Lattice gas on the trellis lattice, with a hard core, V₂, V₂′, V₃ and V₄

The infinite trellis lattice has sites (0,0), (0,1), repeated with periods (2,0) and (1,2), with metric R² = x² + 3y². Each site has an occupation n = 0 or 1, and H = Σ V nᵢnⱼ, counting each pair once, with couplings labelled by symmetry class. No two particles may form a pair of class 1.

class | R² | example | pairs per site
1 | 3 | (0,0) to (0,1) | 1/2
2 | 4 | (1,−1) to (0,0) | 1
2′ | 4 | (0,0) to (2,0) | 1
3 | 7 | (0,0) to (2,1) | 1
4 | 12 | (3,−1) to (0,0) | 1

Bound the least energy per site E₀ at each density θ from 0 to close packing, for (V₂, V₂′, V₃, V₄) = (5, 5, 1, 1), (10, 7, 1, 2), (5, 2, −5, −5) and (3, 2, 1, −1).

With spatial averages θ = ⟨n⟩ and P = ⟨nᵢnⱼ⟩, the energy per site is E = V₂P₂ + V₂′P₂′ + V₃P₃ + V₄P₄. An inequality that holds in every state of a small cluster can be averaged over all the cluster's symmetry images. That makes it a linear constraint on these moments in any configuration, periodic or not. Below, a, b, c, … are the values on a cluster's sites, in order, and brackets give the classes of their pairs. Coexisting domains of two structures attain the chord between their points (θ, E). Kanamori's method proves a chord to be E₀ by writing E minus the chord as a sum of nonnegative terms.

For (5, 5, 1, 1), E = 5P₂ + 5P₂′ + P₃ + P₄. A search of periodic cells suggests these structures, with moments (θ, P₂, P₂′, P₃, P₄):
I: the empty lattice; (0, 0, 0, 0, 0); E = 0
II: particles only where 2x − y ≡ 0 mod 8 (4-site cell); (1/4, 0, 0, 0, 0); E = 0
III: particles only where 2x − y ≡ 0, 1 mod 6 (6-site cell); (1/3, 0, 0, 1/6, 1/3); E = 1/2
IV: particles only where 2x − y ≡ 0, 3 mod 8 (4-site cell); (1/2, 1/4, 0, 1/2, 1/4); E = 2

Chord I–II is exact, as E = 5P₂ + 5P₂′ + P₃ + P₄ ≥ 0.
On the rectangle a (0,0), b (2,0), c (0,1), d (2,1) [ac, bd excluded; ab, cd in class 2′; ad, bc in 3], the integer N = a+b+c+d has ⟨N⟩ = 4θ and ⟨N²⟩ = 4θ + 4P₂′ + 4P₃, so (N−1)(N−2) ≥ 0 gives L₁ = 1 − 4θ + 2P₂′ + 2P₃ ≥ 0.
On the rhombus a (−1,−1), b (1,−1), c (0,0), d (2,0) [ac, bc, bd in 2; ab, cd in 2′; ad in 4], N = a+b+c+d has ⟨N⟩ = 4θ and ⟨N²⟩ = 4θ + 6P₂ + 4P₂′ + 2P₄, so (N−1)(N−2) ≥ 0 gives L₂ = 1 − 4θ + 3P₂ + 2P₂′ + P₄ ≥ 0.
Chord II–III is exact, as E − (6θ − 3/2) = (1/2)L₁ + L₂ + 2P₂ + 2P₂′ ≥ 0.
On (1,−1), (0,0), (2,0) [ab, ac in 2; bc in 2′], (a+b+c−1)(a+b+c−2) ≥ 0 gives L₃ = 1 − 3θ + 2P₂ + P₂′ ≥ 0.
Chord III–IV is exact, as E − (9θ − 5/2) = (1/2)L₁ + L₂ + L₃ + P₂′ ≥ 0.
On (0,0), (0,1) [excluded], L₄ = ⟨(1−a)(1−b)⟩ = 1 − 2θ ≥ 0.
Also 1/2 − θ = (1/2)L₄, so IV is close-packed.

So at chemical potential μ the ground state has θ = 1/4 for 0 < μ < 6 and θ = 1/3 for 6 < μ < 9. A linear program at fixed θ also bounds E₀, starting from the range that the one-site moment leaves each term alone (Fréchet's inequalities). The table gives its bound at the θ of II, III and IV as larger clusters are admitted, and the worst gap there, relative to |E| = 2 of IV.

θ | 1/4 | 1/3 | 1/2 | gap
each term alone (Fréchet) | 0 | 0 | 0 | 100%
plus L on ≤ 2 sites | 0 | 0 | 0 | 100%
plus L on ≤ 3 sites | 0 | 0 | 5/4 | 38%
plus L on ≤ 4 sites | 0 | 1/2 | 2 | 0

For (10, 7, 1, 2), E = 10P₂ + 7P₂′ + P₃ + 2P₄. The candidates are:
I: θ = 0, E = 0
II: θ = 1/4, E = 0
III: θ = 1/3, E = 5/6
V: particles only where y ≡ 1 mod 2 (2-site cell); (1/2, 0, 1/2, 0, 0); E = 7/2

Chord I–II is exact, as E = 10P₂ + 7P₂′ + P₃ + 2P₄ ≥ 0.
Chord II–III is exact, as E − (10θ − 5/2) = (1/2)L₁ + 2L₂ + 4P₂ + 2P₂′ ≥ 0.
Chord III–V is exact, as E − (16θ − 9/2) = (1/2)L₁ + 2L₂ + 2L₃ ≥ 0.
So θ = 1/4 for 0 < μ < 10 and θ = 1/3 for 10 < μ < 16. At θ = 1/2 the linear program's bound, with Fréchet's inequalities always kept, drops from 7/2 to 3 without L₁, 3 without L₂ and 3 without L₃. No other single L matters there.

For (5, 2, −5, −5), E = 5P₂ + 2P₂′ − 5P₃ − 5P₄. The candidates are:
I: θ = 0, E = 0
III: θ = 1/3, E = −5/2
VI: particles only where x + 3y ≡ 0, 1, 2 mod 6 (12-site cell); (1/2, 1/6, 1/6, 1/3, 1/2); E = −3

On (1,−1), (−2,0), (0,0) [ac in 2; bc in 2′; ab in 4], (a−b+c)(a−b+c−1) ≥ 0 gives L₅ = θ + P₂ − P₂′ − P₄ ≥ 0.
On a (0,1), b (−2,0), c (1,−1), d (2,0) [cd in 2; ab, da in 3; bc in 4], one of a = b, b = c, c ≠ d, d = a must fail. Their failure rates obey 2(2θ − 2P₃) + (2θ − 2P₄) + (1 − 2θ + 2P₂) ≥ 1, or L₆ = 2θ + P₂ − 2P₃ − P₄ ≥ 0.
Chord I–III is exact, as E + (15/2)θ = (5/2)L₅ + (5/2)L₆ + (9/2)P₂′ ≥ 0.
Chord III–VI is exact, as E − (−3θ − 3/2) = (3/2)L₁ + L₅ + 4L₆ ≥ 0.
So θ = 1/3 for −15/2 < μ < −3. At θ = 1/2 the linear program's bound drops from −3 to −25/8 without L₁ and −23/6 without L₆. No other single L matters there.

For (3, 2, 1, −1), E = 3P₂ + 2P₂′ + P₃ − P₄. The candidates are:
I: θ = 0, E = 0
VII: particles only where x + 3y ≡ 0 mod 6 (12-site cell); (1/6, 0, 0, 0, 1/6); E = −1/6
III: θ = 1/3, E = −1/6
VI: θ = 1/2, E = 2/3

Chord I–VII is exact, as E + θ = L₅ + 2P₂ + 3P₂′ + P₃ ≥ 0.
On a (−2,0), b (0,0), c (2,0), d (−2,1), e (0,1), f (2,1), g (1,2), add these lines, whose means follow the arrows:
  2g + d − (a + b + c + e + f) → −2θ
  2fg − 2eg → 0, in class 2
  3de + ab + bc + ef → 6P₂′
  3bd + ae + bf + ce → 6P₃
  −4dg → −4P₄
  2cg − 2bg → 0, in a further class 5, with R² = 13
  ac − df → 0, in a further class 6, with R² = 16
  af − cd → 0, in a further class 7, with R² = 19
Over 54 allowed states the least sum is −1, so L₇ = 1 − 2θ + 6P₂′ + 6P₃ − 4P₄ ≥ 0.
Chord VII–III is exact, as E + 1/6 = (1/3)L₅ + (1/6)L₇ + (8/3)P₂ + (4/3)P₂′ ≥ 0.
Chord III–VI is exact, as E − (5θ − 11/6) = (5/6)L₁ + L₃ + (2/3)L₅ + (1/3)L₆ ≥ 0.
So θ = 1/6 for −1 < μ < 0 and θ = 1/3 for 0 < μ < 5. At θ = 1/2 the linear program's bound drops from 2/3 to 1/2 without L₁, 1/2 without L₃ and 1/2 without L₅. No other single L matters there.

The searches whose results were kept took 0.7 s.